Is Seidl's plan optimal for four electrons with a softened Coulomb repulsion?

On a continuous line, the unit cells from x = 0 to 11 have constant densities ρ = A 0.15, B 0.25, C 0.4, D 0.65, E 0.4, F 0.3, G 0.3, H 0.4, J 0.65, K 0.35, L 0.15. Pairs at distance d repel with w = 1/√(d² + 9). V is the least mean repulsion of any plan, a joint distribution of the 4 positions with density ρ.

Bounds on V are rounded outwards (lower ones down, upper ones up), and percentages come from the printed numbers. Numbers after “at least” are rounded down, and those after “within” up, as is the constant κ.

With ∫xρ = 22.55 and ∫x²ρ ≈ 158.833, the mean d² of a pair is at most (2/3)(158.833 − 508.503/4) ≈ 21.14, which would need a fixed centre of mass. As w is falling and convex in d², V ≥ 1.092.

The running totals of ρ are 0.15, 0.4, 0.8, 1.45, 1.85, 2.15, 2.45, 2.85, 3.5, 3.85, 4. Seidl's plan puts particles where they reach t, t + 1, t + 2 and t + 3, for t uniform in (0, 1), moving linearly through
t | positions | repulsion, at the unrounded positions
0 | 0, 3.31, 5.5, 8.23 | 1.187
0.15 | 1, 3.54, 6, 8.46 | 1.239
0.4 | 2, 3.92, 6.83, 8.85 | 1.280
0.45 | 2.13, 4, 7, 8.92 | 1.282
0.5 | 2.25, 4.13, 7.13, 9 | 1.286
0.8 | 3, 4.88, 7.88, 9.86 | 1.277
0.85 | 3.08, 5, 8, 10 | 1.271
1 | 3.31, 5.5, 8.23, 11 | 1.215
Integrating over t gives V ≤ 1.259328. The plan would be optimal if w were convex in d, but w is concave below d ≈ 2.12. The tangent at d = 3.82 stays under w down to 0, and using it on that stretch makes w convex and gives V ≥ 1.236659. The two differ because neighbours come within 1.88.

A plan on cell centres becomes a continuous one, with the same distances, when all particles slide together across their cells. This one gives V ≤ 1.2643:
probability | cells | d | repulsion, rounded
0.15 | ADGJ | 3, 6, 8, 3, 5, 2 | 0.2357 + 0.1491 + 0.1170 + 0.2357 + 0.1715 + 0.2774 = 1.1864
0.1 | BDGJ | 2, 5, 7, 3, 5, 2 | 0.2774 + 0.1715 + 0.1313 + 0.2357 + 0.1715 + 0.2774 = 1.2648
0.15 | BFFK | 4, 4, 8, 0, 4, 4 | 0.2000 + 0.2000 + 0.1170 + 0.3333 + 0.2000 + 0.2000 = 1.2503
0.05 | CEGK | 2, 4, 7, 2, 5, 3 | 0.2774 + 0.2000 + 0.1313 + 0.2774 + 0.1715 + 0.2357 = 1.2933
0.15 | CEHK | 2, 5, 7, 3, 5, 2 | 0.2774 + 0.1715 + 0.1313 + 0.2357 + 0.1715 + 0.2774 = 1.2648
0.15 | CEHL | 2, 5, 8, 3, 6, 3 | 0.2774 + 0.1715 + 0.1170 + 0.2357 + 0.1491 + 0.2357 = 1.1864
0.05 | CEJJ | 2, 6, 6, 4, 4, 0 | 0.2774 + 0.1491 + 0.1491 + 0.2000 + 0.2000 + 0.3333 = 1.3089
0.1 | DDHJ | 0, 4, 5, 4, 5, 1 | 0.3333 + 0.2000 + 0.1715 + 0.2000 + 0.1715 + 0.3162 = 1.3925
0.1 | DDJJ | 0, 5, 5, 5, 5, 0 | 0.3333 + 0.1715 + 0.1715 + 0.1715 + 0.1715 + 0.3333 = 1.3526

For a lower bound, take any plan and round each coordinate up or down at random, independently and without bias, to a mesh of spacing h. That adds a variance of h²/6 on average, so if w″ ≤ κ the repulsion rises by at most κh²/6 for each pair, or κh² in all. Here w″ peaks at d² = 13.5, and κ = 0.0075 suffices. Whatever the plan, each cell's weight goes equally to its ends, giving node occupations m. So for any potential u on the nodes, the rounded plan costs at least the mesh bound, Σmu + min(repulsion − Σu), minimized over all their configurations. For h = 1, with an optimal u rounded:
x = 0, 1, 2, 3, 4, 5, 6, 7, 8, 9, 10, 11: m = 0.075, 0.2, 0.325, 0.525, 0.525, 0.35, 0.3, 0.35, 0.525, 0.5, 0.25, 0.075; u = 0, 0.0698, 0.1514, 0.2354, 0.2753, 0.3038, 0.3197, 0.2939, 0.2658, 0.1939, 0.1095, 0.0311
Rounded down, Σmu is 0.90259 and the minimum is 0.35007, with particles at 2, 6, 6 and 10.

Finer meshes, with upper bounds from sliding plans across cells of side h (the best of which stands for V in gap/V), give
h | nodes | mesh bound | κh², rounded up | V ≥ | V ≤ | gap/V | time
1 | 12 | 1.2526 | 0.0075 | 1.2451 | 1.2643 | 1.5% | 0.02 s
1/2 | 23 | 1.2558 | 0.0019 | 1.2539 | 1.2579 | 0.32% | 0.03 s
1/4 | 45 | 1.25628 | 0.00047 | 1.25581 | 1.25690 | 0.087% | 0.1 s
1/8 | 89 | 1.256412 | 0.000118 | 1.256294 | 1.256543 | 0.020% | 2 s

In the finest mesh plan, particles can coincide, and the centre of mass has variance 0.34, against 0.57 in Seidl's. A particle's mean distance to its nearest neighbour, by its cell, is (uncertified)
cell | A | B | C | D | E | F | G | H | J | K | L
Seidl's plan | 2.92 | 2.23 | 1.88 | 2.16 | 1.88 | 2.19 | 2.19 | 1.93 | 2.31 | 1.94 | 2.38
mesh plan | 3.23 | 2.75 | 2.29 | 1.04 | 2.32 | 1.70 | 2.35 | 2.31 | 1.39 | 2.54 | 2.78

The best of these bounds are 1.256294 ≤ V ≤ 1.256543, so Seidl's plan is too high by at least 0.22%. Changing the range in w = 1/√(d² + s), and taking the better of the mesh h = 1/8 and the bounds from Seidl's plan:
s | V ≥ | V ≤ | Seidl's plan | which is
1 | 1.7226 | 1.7227 | 1.7227 | optimal, as the tangent at d = 1.28 leaves w unchanged at all its distances
4 | 1.48175 | 1.48217 | 1.48217 | within 0.029%, but not proved optimal
25 | 0.93329 | 0.93339 | 0.94017 | too high by at least 0.72%
81 | 0.60068 | 0.60071 | 0.60374 | too high by at least 0.50%